Density-matrix conditions for a 10-site piece of the triangular lattice in the Hubbard model

The sites, with one orbital each, lie on a triangular grid:

   1
 2   3   4   5
       6   7   8   9
            10

The 15 nearest-neighbour bonds are 1–2–3–4–5, 6–7–8–9, 1–3, 3–6, 4–6, 4–7, 5–7, 5–8, 7–10 and 8–10. The Hamiltonian is H = −t Σ hᵢⱼ + U Σ nᵢ↑nᵢ↓, where hᵢⱼ = Σσ (c†ᵢσ cⱼσ + h.c.) hops along a bond. Here t = 1 and U = 2, so energies are in units of t.

We bound E₀, the lowest energy of this finite lattice model with 10 electrons and any spin, by minimizing ⟨H⟩ under conditions that every two-electron density matrix obeys. The dual solutions are verified in interval arithmetic.

Bounds are rounded outwards (lower ones down, upper ones up, after a tiny safety margin that can shift even round values). Gaps, gains and their percentages come from the printed numbers.

The one-electron levels are −3.486, −2.252, −1.159, −0.210, −0.106, 1 (twice), 1.282, 1.893 and 2.038, so 10 free electrons close a shell below a gap of 1.106. The best determinant found gives E₀ ≤ −9.180 and a Lanczos vector of spin 0 over 63,504 determinants gives E₀ ≤ −9.781, a correlation energy of 0.601.

Averaged over spin rotations and the symmetry (1↔2), the one- and two-electron density matrices have 1883 distinct entries, which fix ⟨H⟩ and are tied by ⟨Σnᵢ⟩ = 10 and ⟨c†c(Σnᵢ − 10)⟩ = 0. Condition D asks for ⟨A†A⟩ ≥ 0 for every combination A of products cc, which gives blocks of 55 singlet and 45 triplet pairs. Alone, it lets all 45 electron pairs take the ground state of two electrons with the one-body terms divided by 9. That energy is at least −0.6898 for a singlet and −0.6376 for a triplet, so E₀ ≥ 45×(−0.6898) = −31.0410. This puts 9.02 electrons in one orbital.

Q does the same for c†c†, and G for c†c less a constant, with 100 charge and 100 spin operators. T1 and T2 ask for ⟨A†A + AA†⟩ ≥ 0 with A made of ccc or of c†cc, in which three-electron terms cancel. Here their terms lie on at most two sites or on one of the 25 connected triples. Symmetry splits the blocks further.

conditions | largest block | seconds | E₀ ≥ | gap/correlation energy
DQ | 46 | 3.2 | −11.087 | 217%
DG | 82 | 5.1 | −10.056 | 46%
DQG | 82 | 6.0 | −9.975 | 32%
DQG + T1 | 118 | 7.9 | −9.917 | 23%
DQG + T2 terms within a bond | 90 | 6.0 | −9.975 | 32%
DQG + T2 terms on any two sites | 228 | 8.7 | −9.928 | 24%
DQG + T1 + T2 | 363 | 25 | −9.853 | 12%

The optima found violate the missing conditions by these lowest eigenvalues, for A with a unit vector of coefficients over distinct products of spin orbitals.

optimum | Q (singlet, triplet) | G (charge, spin) | T1 (spin ½, 3/2) | T2 (spin ½, 3/2)
D | −3.8, −3.8 | −8.1, −36 | −3.6, −3.3 | −27, −27
DQ | imposed | −0.25, −0.26 | −0.076, −0.033 | −0.34, −0.26
DG | −0.057, −0.0072 | imposed | −0.030, −0.0052 | −0.043, −0.014
DQG | imposed | imposed | −0.015, −0.0057 | −0.025, −0.011
DQG + T1 | imposed | imposed | imposed | −0.0089, −0.0060

A most violated T2 operator at the DQG optimum has 0.4%, 70.7% and 28.9% of its weight on one, two and three sites. Of the 0.122 that T1 and T2 gain together, T1 alone brings 48% and T2 within bonds 0%. Taking one block out of DQG lowers its unrounded bound by 0.210 for G's spin block, 0.049 for Q's singlets, 0.029 for D's singlets, 0.029 for G's charge block, 0.005 for Q's triplets and 0.003 for D's triplets. Some of the uncertified optimal moments compare with the symmetry-averaged trial state's as follows.

moment | DQ | DQG | all five | trial state
⟨n₁⟩ | 0.876 | 0.860 | 0.855 | 0.849
⟨n₃⟩ | 0.919 | 0.893 | 0.889 | 0.877
⟨n₄⟩ | 0.945 | 0.919 | 0.922 | 0.919
⟨n₅⟩ | 1.134 | 1.170 | 1.172 | 1.182
⟨n₆⟩ | 1.021 | 1.029 | 1.032 | 1.036
⟨n₁↑n₁↓⟩ | 0.044 | 0.101 | 0.108 | 0.109
⟨n₃↑n₃↓⟩ | 0.065 | 0.122 | 0.142 | 0.149
⟨n₄↑n₄↓⟩ | 0.079 | 0.138 | 0.156 | 0.164
⟨n₅↑n₅↓⟩ | 0.182 | 0.265 | 0.278 | 0.294
⟨n₆↑n₆↓⟩ | 0.112 | 0.180 | 0.196 | 0.207
⟨h₁₂⟩ | 1.599 | 1.521 | 1.550 | 1.573
⟨h₁₃⟩ | 0.713 | 0.802 | 0.801 | 0.805
⟨h₃₄⟩ | 0.639 | 0.691 | 0.698 | 0.688
⟨h₃₆⟩ | 1.199 | 1.107 | 1.145 | 1.181
⟨h₄₅⟩ | 1.200 | 1.122 | 1.157 | 1.184
⟨S₁·S₂⟩ | −0.794 | −0.369 | −0.371 | −0.371
⟨S₁·S₃⟩ | −0.124 | −0.090 | −0.074 | −0.069
⟨S₃·S₄⟩ | −0.112 | −0.064 | −0.057 | −0.049
⟨S₃·S₆⟩ | −0.481 | −0.180 | −0.189 | −0.191
natural occupation 4 | 1.922 | 1.898 | 1.899 | 1.925
natural occupation 5 | 1.906 | 1.853 | 1.873 | 1.913
natural occupation 6 | 0.078 | 0.111 | 0.106 | 0.070
natural occupation 7 | 0.077 | 0.100 | 0.080 | 0.066

As U varies, the first three rungs give these lower bounds.

U | best determinant | trial spin | E₀ ≤ | DQ | DG | DQG | last gap/correlation energy
−4 | −26.273 | 0 | −27.579 | −180.001 | −28.150 | −27.987 | 31%
1 | −11.778 | 0 | −11.919 | −12.391 | −11.983 | −11.962 | 30%
2 | −9.180 | 0 | −9.781 | −11.087 | −10.056 | −9.975 | 32%
4 | −5.216 | 0 | −6.631 | −9.470 | −7.528 | −7.359 | 51%
8 | −2.724 | 0 | −3.676 | −7.667 | −4.927 | −4.760 | 114%
16 | −1.373 | 0 | −1.910 | −5.768 | −2.811 | −2.718 | 150%